Frustrating spins 5/2 on a doubly bridged pair of triangles

All 6 sites have spin s = 5/2. H = Σ J Sᵢ·Sⱼ over 8 bonds:
J = 4 on 1–3, 2–3, 4–5, 5–6
J = 3 on 2–5, 3–4
J = x on 1–2, 4–6
As x rises from 0, bound the first point x* at which the ground state's total spin changes.

Bounds are rounded outwards (lower ones down, upper ones up), and the intercepts and slopes of the states' lines are rounded up. Percentages come from the printed bounds.

Write H = A + xB. For x ≤ 0, Lieb–Mattis applies to the sublattices {1,2,4,6} and {3,5}, of spins 4×5/2 = 10 and 2×5/2 = 5, so S = 5. Let E be the lowest energy with S = 5, and F that of the other 15 sectors. Certified diagonalization (0.6 s) gives, at x = 0:
S | multiplets | energy ≥ | slope ⟨B⟩ ≤
1 | 315 | −124.511 | 3.358
2 | 475 | −132.862 | 5.563
3 | 575 | −140.657 | 7.781
4 | 609 | −148.005 | 10.020
5 | 581 | −154.981 | 12.279
6 | 505 | −138.547 | 12.212
7 | 405 | −119.395 | 12.135
8 | 300 | −97.484 | 12.057
The 8 sectors left out have energy ≥ −115.439.

Split B into solvable pieces:
  S₁·S₂ ≥ −(5/2)×(5/2 + 1) = −8.75; likewise S₄·S₆
So B ≥ −2×8.75 = −17.5. By Weyl, F ≥ −148.005 − 17.5x while E's state at x = 0 gives E ≤ −154.98 + 12.279x, so x* ≥ 6.975/29.779 ≥ 0.234.

E and F are concave, so they lie above their chords and below their states' lines ⟨A⟩ + x⟨B⟩. The spin holds while one of E's lines is under F's chords, and has changed once one of F's lines is under E's chords. A coarse scan first finds the spin changed at x = 3, so start there.
x = 3: E ≥ −118.721 with line −153.789 + 11.69x, and F ≥ −129.506 (S = 1) with line −115.523 − 4.66x.
  −154.98 + 12.279x minus F's chord is −6.975 at 0 and 11.363 at 3, so x* ≥ 3×6.975/18.338 ≥ 1.14.
  −115.523 − 4.66x minus E's chord is 39.458 at 0 and −10.782 at 3, so x* ≤ 3×39.458/50.24 ≤ 2.36.
x = 2: E ≥ −130.615 with line −154.696 + 12.041x, and F ≥ −130.424 (S = 4) with line −145.98 + 7.779x.
  [0, 2] is safe: at worst, at 2, −130.614 < −130.424.
  −154.696 + 12.041x minus F's chord is −0.19 at 2 and 10.933 at 3, so x* ≥ 2 + 1×0.19/11.123 ≥ 2.017.
  −145.98 + 7.779x minus E's chord is 0.193 at 2 and −3.922 at 3, so x* ≤ 2 + 1×0.193/4.115 ≤ 2.047.
x = 2.06: E ≥ −129.8929 with line −154.6696 + 12.0277x, and F ≥ −129.9585 (S = 4) with line −145.8875 + 7.7326x.
  −154.6696 + 12.0277x minus F's chord is −0.1902 at 2 and 0.065962 at 2.06, so x* ≥ 2 + 0.06×0.1902/0.256162 ≥ 2.0445.
  −145.8875 + 7.7326x minus E's chord is 0.1927 at 2 and −0.065444 at 2.06, so x* ≤ 2 + 0.06×0.1927/0.258144 ≤ 2.0448.

So 2.0445 ≤ x* ≤ 2.0448. The width is 0.015% of the lower end, and Weyl's bound reached 11% of that end. To first order in x, S = 4 would cross at (−148.005 + 154.981)/(12.279 − 10.02) ≈ 3.09. Classical spins start to cant near 2.00. Further diagonalization finds a ground state with S = 4 at x = 2.05; S = 1 at x = 3; S = 0 at x = 4.5; S = 1 at x = 6; S = 2 at x = 9, 15 and 30.